Do 6dπ and 6gπ cross in FBe¹²⁺?

An electron in ℝ³ has H = −½Δ − 9/r_A − 4/r_B in atomic units, with A and B fixed R apart. In ξ = (r_A+r_B)/R and η = (r_B−r_A)/R, the level 6dπ has axial angular momentum m = 1, 3 nodes in ξ and one node in η, and 6gπ has m = 1, one node in ξ and 3 nodes in η (the names are those of the united atom). Are their energies E(R) ever equal?

Bounds are rounded outwards (lower ones down, upper ones up). The column "apart by at least" and the percentage come from the printed bounds.

6dπ starts from charge 13's 6d as −169/72 − 0.2683R². 5pπ and 6dπ never cross, so at large R they end at −81/50 (n = 5 on A) and −9/8 (n = 6 on A), 6dπ with parabolic numbers n₁ = 3, n₂ = 1. There it is about −9/8 − 4/R + 8/R².
6gπ starts from charge 13's 6g as −169/72 − 0.06910R². 3pπ, 4dπ, 5fπ and 6gπ never cross, so at large R they end at −9/2 (n = 3 on A), −81/32 (n = 4 on A), −81/50 (n = 5 on A) and −9/8 (n = 6 on A), 6gπ with parabolic numbers n₁ = 1, n₂ = 3. There it is about −9/8 − 4/R − 8/R².
These series put 6dπ lower at small R and 6gπ lower at large R.

With E = −2p²/R², 2r_Ar_B(H−E) is the sum of X = −∂(ξ²−1)∂ + 1/(ξ²−1) + p²(ξ²−1) − 13Rξ on ξ > 1 and Y = −∂(1−η²)∂ + 1/(1−η²) + p²(1−η²) − 5Rη on |η| < 1. 6dπ pairs X's fourth eigenvalue α with Y's second β, and 6gπ the second with the fourth. As α + β grows with p and vanishes at the level, a level is above a trial energy exactly when its α + β > 0 there. On Laguerre and Legendre series, X and Y are diagonal plus a sum of squares. Dropping the squares beyond a cut gives exact floors under α and β, and zeroing the coefficients beyond it gives ceilings.
At R = 0.4 and p = 0.4345, 6dπ has α ≤ −6.19 and β ≤ 6.16, so α + β ≤ −0.03; 6gπ has α ≥ −20.11 and β ≥ 20.12, so α + β ≥ 0.01. So 6dπ < −2(0.4345/0.4)² < 6gπ.
At R = 0.6 and p = 0.652, 6dπ has α ≥ −6.28 and β ≥ 6.34, so α + β ≥ 0.06; 6gπ has α ≤ −20.39 and β ≤ 20.28, so α + β ≤ −0.11. So 6gπ < −2(0.652/0.6)² < 6dπ.
Hence they cross between 0.4 and 0.6. At 0.6, cuts at N Laguerre and L Legendre terms give:
N | L | 6gπ | 6dπ | apart by at least | time
6 | 5 | [−2.40, −2.37] | [−3.36, −2.35] | overlap | 7 ms
7 | 5 | [−2.40, −2.37] | [−3.08, −2.35] | overlap | 7 ms
8 | 5 | [−2.40, −2.37] | [−2.86, −2.35] | overlap | 7 ms
10 | 5 | [−2.40, −2.37] | [−2.51, −2.35] | overlap | 8 ms
12 | 5 | [−2.393, −2.372] | [−2.354, −2.353] | 0.018 | 9 ms
12 | 7 | [−2.3727, −2.3726] | [−2.3531, −2.3530] | 0.0195 | 9 ms

Bisecting [0.4, 0.6], with cuts that enclose each level to 1/30 of their difference before rounding:
R | 6dπ | 6gπ | lower | N, L (each the larger of the two levels')
0.5 | [−2.3623, −2.3621] | [−2.3648, −2.3647] | 6gπ | 13, 7
0.45 | [−2.3646, −2.3644] | [−2.3614, −2.3613] | 6dπ | 15, 7
0.48 | [−2.363304, −2.363303] | [−2.363360, −2.363358] | 6gπ | 14, 7
0.46 | [−2.3642, −2.3641] | [−2.3621, −2.3620] | 6dπ | 14, 7
0.47 | [−2.3638, −2.3637] | [−2.3627, −2.3626] | 6dπ | 14, 7
0.475 | [−2.36355, −2.36354] | [−2.36303, −2.36301] | 6dπ | 14, 7
0.478 | [−2.36341, −2.36340] | [−2.36323, −2.36322] | 6dπ | 14, 7
0.479 | [−2.363353, −2.363352] | [−2.363292, −2.363290] | 6dπ | 14, 7
A crossing lies in [0.479, 0.48], a range of 0.21%. The product RE falls as R grows, by the virial theorem, so the energy there is between 0.48×(−2.3634)/0.479 ≥ −2.3684 and 0.479×(−2.3633)/0.48 ≤ −2.3583, using long cuts for 6dπ's floor at 0.48 and its ceiling at 0.479.

There, uncertified, 6dπ has kinetic energy 2.340, ⟨ξ⟩ = 5.35 and ⟨η⟩ = −0.05 in its eigenfunctions of X and Y, and 6gπ has 2.396, 8.58 and −0.03, so the slopes differ by 0.056/0.479 ≈ 0.12. Both have m = 1, yet the non-crossing rule fails, because α is a further conserved quantity: about −6.22 for 6dπ and −20.2 for 6gπ.

Since RE falls, on a stretch [x, y] the difference 6dπ − 6gπ is at least (y × 6dπ's floor at y − x × 6gπ's ceiling at x)/y:
on [1.12, 1.2], (1.12×2.43 − 1.2×2.23)/1.2 ≥ 0.0380;
on [1.055, 1.12], (1.055×2.42 − 1.12×2.25)/1.12 ≥ 0.0295;
on [1.002, 1.055], (1.002×2.41 − 1.055×2.27)/1.055 ≥ 0.0189;
on [0.958, 1.002], (0.958×2.41 − 1.002×2.28)/1.002 ≥ 0.0241;
on [0.92, 0.958], (0.92×2.4 − 0.958×2.29)/0.958 ≥ 0.0148;
on [0.888, 0.92], (0.888×2.4 − 0.92×2.3)/0.92 ≥ 0.0165;
on [0.86, 0.888], (0.86×2.4 − 0.888×2.31)/0.888 ≥ 0.0143;
on [0.6, 0.6032], (0.6×2.372 − 0.6032×2.353)/0.6032 ≥ 0.00641.
With 25 more such stretches, not shown, that excludes a crossing from 0.6 to 1.2.